Bottom of the lowest band, from local energies, in a hexagonal lattice with plane group p31m

A particle in the infinite continuum has H = −∇² + V, where

V = 1.5 C₁ − 1.5 C₂ − C₃
C₁ = cos x + cos y + cos(x − y)
C₂ = cos(2x − y) + cos(x − 2y) + cos(x + y)
C₃ = sin(2x − y) − sin(x − 2y) − sin(x + y)

The coordinates are the phases bᵢ·r of the cell's reciprocal basis, so ∇² = ∂x² + ∂x∂y + ∂y², with energies in units of ħ²b₁²/2m. Reciprocal vectors G = (h, j) have integer entries, and |G|² = h² + hj + j². Bound the least energy E₀, which is measured from V's mean.

Bounds are rounded outwards (lower ones down, upper ones up). Percentages come from the printed numbers.

Term by term V ≥ −(1.5×3 + 1.5×3 + 1×3) = −12, and subdividing the cell proves V ≥ v = −6.76. To improve on E₀ ≥ −6.76, write H = (∇ + ∇S)†·(∇ + ∇S) + ε, with S real and periodic. Here ε = V + ∇²S − |∇S|² is the local energy of exp(−S). The first term is nonnegative and annihilates exp(−S), so min ε ≤ E₀ ≤ max ε (Barta).

Build S from C₁, C₂ and C₃. Each symmetrized wave C below has −∇²C = tC, so its coefficient in ∇Cᵢ·∇Cⱼ is that in CᵢCⱼ times (tᵢ + tⱼ − t)/2.

wave | t | size at most
C₁ | 1 | 3
C₂ | 3 | 3
C₃ | 3 | 3
C₄ = cos 2x + cos 2y + cos(2x − 2y) | 4 | 3
C₅ = cos(3x − 2y) + cos(3x − y) + cos(2x − 3y) + cos(2x + y) + cos(x − 3y) + cos(x + 2y) | 7 | 6
C₆ = sin(3x − 2y) + sin(3x − y) − sin(2x − 3y) − sin(2x + y) − sin(x − 3y) − sin(x + 2y) | 7 | 6
C₇ = cos 3x + cos 3y + cos(3x − 3y) | 9 | 3
C₈ = cos(4x − 2y) + cos(2x − 4y) + cos(2x + 2y) | 12 | 3
C₉ = sin(4x − 2y) − sin(2x − 4y) − sin(2x + 2y) | 12 | 3

C₁² = 3/2 + C₁ + C₂ + (1/2) C₄, so |∇C₁|² = 3/2 + (1/2) C₁ − (1/2) C₂ − (1/2) C₄
C₁C₂ = C₁ + C₄ + (1/2) C₅, so ∇C₁·∇C₂ = (3/2) C₁ − (3/4) C₅
C₁C₃ = (1/2) C₆, so ∇C₁·∇C₃ = −(3/4) C₆
C₂² = 3/2 + C₂ + C₇ + (1/2) C₈, so |∇C₂|² = 9/2 + (3/2) C₂ − (3/2) C₇ − (3/2) C₈
C₂C₃ = −C₃ + (1/2) C₉, so ∇C₂·∇C₃ = −(3/2) C₃ − (3/2) C₉
C₃² = 3/2 − C₂ + C₇ − (1/2) C₈, so |∇C₃|² = 9/2 − (3/2) C₂ − (3/2) C₇ + (3/2) C₈

For S = s₁C₁ + s₂C₂ + s₃C₃, ε has mean −1.5 s₁² − 4.5 s₂² − 4.5 s₃², and its terms include C₁ times 1.5 − s₁ − 0.5 s₁² − 3 s₁s₂, C₂ times −1.5 − 3 s₂ + 0.5 s₁² − 1.5 s₂² + 1.5 s₃² and C₃ times −1 − 3 s₃ + 3 s₂s₃.

The coefficients 1.5, −0.5 and −1/3 would make ∇²S cancel V. Tuned for a term-by-term estimate, S = −0.26 C₂ − 0.26 C₃ gives
ε = −0.6084 + 1.5 C₁ − 0.72 C₂ − 0.0172 C₃ + 0.2028 C₇ + 0.2028 C₉.
The waves add up to at most 7.929 in size, so E₀ ≥ −8.54, which is no better than v.

Tuned for the true minimum, S = 0.18 C₁ − 0.36 C₂ − 0.091 C₃ gives
ε = −0.6690645 + 1.4982 C₁ − 0.5857785 C₂ − 0.62872 C₃ + 0.0162 C₄ − 0.0972 C₅ − 0.02457 C₆ + 0.2068215 C₇ + 0.1819785 C₈ + 0.09828 C₉.
Subdivision proves −3.66 ≤ ε ≤ 3.1 everywhere.

Since min ε is concave in S, it can be maximized numerically, and then proved by subdivision. The listed waves join S in order of their terms' sizes in the last ε above. The shortfall is measured from the upper end of −3.1998 ≤ E₀ ≤ −3.1997, which Ritz's method and a Schur complement give in 499 fully symmetric functions (the ground state is positive, so it has that symmetry).

waves in S | rounded coefficients of C₁, C₂, C₃ | E₀ ≥ | relative shortfall | time
C₁, C₂ and C₃ | 0.18, −0.36, −0.091 | −3.66 | 14% | 62 ms
+ C₅, C₇ | 0.68, −0.37, −0.097 | −3.36 | 5.0% | 94 ms
+ C₄, C₆, C₈, C₉ | 1.1, −0.21, −0.12 | −3.32 | 3.8% | 0.1 s
+ 9 more from the previous row's ε | 1.2, −0.27, −0.16 | −3.230 | 0.95% | 0.9 s

The dual of the first row minimizes the energy over densities subject only to the uncertainty relation ⟨−∇²⟩ ≥ (1/4) ⟨C₁⟩²/⟨3/2 + (1/2) C₁ − (1/2) C₂ − (1/2) C₄⟩ and those for other mixtures of C₁, C₂ and C₃. These means are uncertified:

mean of | relaxed density | ground state
C₁ | −1.3 | −1.3
C₂ | 1.9 | 1.8
C₃ | 0.017 | 0.043
−∇² | 1.1 | 1.5

Second-order perturbation theory gives −1.5²×(3/2)/1 − 1.5²×(3/2)/3 − 1²×(3/2)/3 ≈ −5.000, which is provably too low, by about 56% of |E₀|.